Onsager's bound for 62 ions in a round harmonic trap

62 classical point ions move in three dimensions: 12 of kind A (charge q = 2, stiffness s = 1) and 50 of kind B (charge q = 1, stiffness s = 4). A pair at distance r has the energy qq′/r, and the trap gives each particle qsρ²/2, where ρ is its distance from the centre. Enclose the lowest energy E₀.

Bounds are rounded outwards (lower ones down, upper ones up). Percentage gaps come from the printed bounds.

Onsager's idea is to smear each charge over a ball of radius a. By Newton's theorem that can only lower the repulsions, and it adds the self-energy 3q²/(5a). The result is a charged fluid, whose energy is convex in its density, so it can't lie below the fluid's equilibrium.

The fluid. A layer that encloses the charge y balances at ρ³ = y/s, and adds (3/2)(sy²)^(1/3) per unit charge, whose integral is 0.9(sy⁵)^(1/3). Stiffer kinds lie inside, with empty gaps between them.
kind | y | ρ | energy
B | 0 to 50 | 0 to 2.321 | 969.5
A | 50 to 74 | 3.684 to 4.198 | 563.1
The total is 1532.6.

Smearing also raises a particle's trap energy by (3/10)qsa². The two costs are least at a³ = q/s, when the ball has the fluid's density, and then total 0.9q²/a. The table uses the unrounded a.
kind | a | cost each | cost in all
A | 1.2599 | 2.85732 | 34.3
B | 0.63 | 1.42866 | 71.4
Subtracting 105.7 gives E₀ ≥ 1426.9.

The best of 300 numerical descents gives 1426.9 ≤ E₀ ≤ 1439.9. Its particles lie at these ρ:
kind | fluid | crystal | 2a | median distance to the nearest particle of any kind
A | 3.68–4.20 | 12 at 3.87 | 2.52 | 2.12
B | 0.00–2.32 | 9 at 0.88–0.94, 41 at 1.75–1.93 | 1.26 | 1.02

Overlapping balls account for 1.7% of the gap (uncertified, from unrounded values): 177 BB pairs within 1.26, the closest at 0.98. The rest is the smeared crystal's energy above the fluid's. Relative to the correlation energy, 92.70, by which the crystal undercuts the 1532.6 of the fluid, the gap is 14%. Other shapes, each at its best size, do no better:
smearing | lower bound | gap
hollow spheres | 1421.6 | 20%
Gaussian clouds | 1423.3 | 18%
balls of one radius, 0.759 | 1416.4 | 25%

By the virial theorem the trap holds a third of E₀, so in any ground state its energy is between 475.6 and 480.0.